Weighted Anderson clusters for the spin-(½, 1, ½) Heisenberg trimerized chain

Each cell n ∈ ℤ has spins aₙ, bₙ and cₙ of lengths ½, 1 and ½ (ħ = 1), and

H = Σₙ [aₙ·bₙ + bₙ·cₙ + 0.5 cₙ·aₙ₊₁].

Bound the ground-state energy per cell, e, by sharing each coupling among its copies in a finite cluster, equally and then optimally.

Gaps and percentage ranges come from the printed, rounded bounds, and the ranges are rounded outwards (lower ends down, upper ends up).

If the translates of K add up to H, then e is at least K's lowest level. All bounds are verified and rounded outwards. On the consecutive sites a₁, b₁, c₁, a₂ (written a₁…a₂), equal shares give

K = a₁·b₁ + b₁·c₁ + (1/2) c₁·a₂.

For total spin ½, with a₁ + b₁ and a₁ + b₁ + c₁ of lengths (½, 0), (½, 1) or (3/2, 1), the matrix is [[−2, √3/8, 0], [√3/8, −11/12, √2/3], [0, √2/3, −5/24]]. The sectors of K begin at −2.0465 for total spin ½ (3 multiplets), −0.960 for 3/2 (3) and 1.125 for 5/2 (1). The lowest is a root of 512λ³ + 1600λ² + 1112λ − 37. So e ≥ −2.047.

On a₁…b₂, equal shares give

K = (1/2) (a₁·b₁ + a₂·b₂ + c₁·a₂) + b₁·c₁.

The sectors of K begin at −2.02943 for total spin ½ (6 multiplets), −1.459 for 3/2 (7), −0.699 for 5/2 (4) and 1.125 for 7/2 (1). So e ≥ −2.0295.

The lowest multiplet has ⟨a₁·b₁⟩ = −0.997 and ⟨a₂·b₂⟩ = −0.978. To first order, moving part of a positive coupling to a copy with a higher mean raises the level. Optimizing and rounding gives

K = 0.25 a₁·b₁ + 0.75 a₂·b₂ + b₁·c₁ + 0.5 c₁·a₂.

The sectors of K begin at −2.0261 for total spin ½, −1.695 for 3/2, −0.667 for 5/2 and 1.125 for 7/2. So e ≥ −2.0261.

Matrix-product states of bond dimension χ give e ≤ −2.006 (χ = 2), −2.01981 (χ = 4) and −2.02049 (χ = 8 to 48). For 12 of the 23 clusters tried, picked by their results, the table has the lower bound with equal shares, that level's total spin, and the bound with optimized shares. A gap is the distance to −2.02049 as a fraction of |e| ≈ 2.02049.

cluster | spins | states | equal shares | total spin | gap | optimized | gap | time
a₁…a₂ | 4 | 24 | −2.047 | ½ | 1.3% | −2.047 | 1.3% | 0.01 s
c₁…a₃ | 5 | 48 | −2.0259 | 1 | 0.27% | −2.0259 | 0.27% | 0.01 s
b₁…a₃ | 6 | 144 | −2.037 | 0 | 0.82% | −2.0259 | 0.27% | 0.03 s
b₁…b₃ | 7 | 432 | −2.0223 | 1 | 0.090% | −2.0215 | 0.050% | 0.03 s
c₁…a₄ | 8 | 576 | −2.0252 | 0 | 0.23% | −2.0216 | 0.055% | 0.09 s
a₁…b₃ | 8 | 864 | −2.0256 | ½ | 0.25% | −2.02102 | 0.026% | 0.1 s
b₁…c₃ | 8 | 864 | −2.0256 | ½ | 0.25% | −2.02102 | 0.026% | 0.1 s
b₁…a₄ | 9 | 1728 | −2.0263 | 1 | 0.29% | −2.02080 | 0.015% | 0.1 s
a₁…a₄ | 10 | 3456 | −2.0293 | ½ | 0.44% | −2.02073 | 0.012% | 0.2 s
b₁…b₄ | 10 | 5184 | −2.02128 | 0 | 0.039% | −2.02076 | 0.013% | 0.3 s
a₁…b₄ | 11 | 10368 | −2.0241 | ½ | 0.18% | −2.02065 | 0.0079% | 0.6 s
b₁…c₄ | 11 | 10368 | −2.0241 | ½ | 0.18% | −2.02065 | 0.0079% | 0.8 s

So −2.02065 ≤ e ≤ −2.02049. The lower bound comes from the row a₁…b₄, by a separate certificate that is not printed. Optimized, a₁…b₃ already beats the −2.02128 of ten spins with equal shares. On b₁…a₄ optimizing gains 0.00550. With the rest kept equal, reweighting aₙ·bₙ and bₙ·cₙ alone recovers 82% of the unrounded gain; cₙ·aₙ₊₁ alone, 95% (separate gains need not add up).

On b₁…c₄, the rounded shares below, listed from left to right, prove e ≥ −2.02079. This cluster's −2.02065 in the table above uses the shares before rounding. At the optimum, some state of the lowest level gives all copies of a term one mean. The means are uncertified.

term | copies' means at equal shares | new shares | common mean at the optimum | trial state
aₙ·bₙ | −0.98, −0.99, −0.99 | 0.37, 0.5, 0.13 | −0.989 | −0.989
bₙ·cₙ | −0.99, −0.98, −0.98, −1.00 | 0.14, 0.49, 0.37, 0 | −0.989 | −0.989
cₙ·aₙ₊₁ | −0.10, −0.10, −0.10 | 0.13, 0.24, 0.13 | −0.086 | −0.086

The classical energy is −1.125, so fluctuations deepen it by 79.5 to 79.7%. Linear spin-wave theory gives −1.8304, above [−2.02065, −2.02049].

With coupling J on cₙ·aₙ₊₁, the cluster a₁…b₂ has these rounded best shares. The upper bounds use χ ≤ 16.

J | equal-share bound | shares of aₙ·bₙ | e ≥ | e ≤
0.25 | −2.0070 | 0.25, 0.75 | −2.0063 | −2.0048
0.75 | −2.070 | 0.25, 0.75 | −2.062 | −2.048
1 | −2.128 | 0.25, 0.75 | −2.112 | −2.088
1.5 | −2.300 | 0.2, 0.8 | −2.257 | −2.212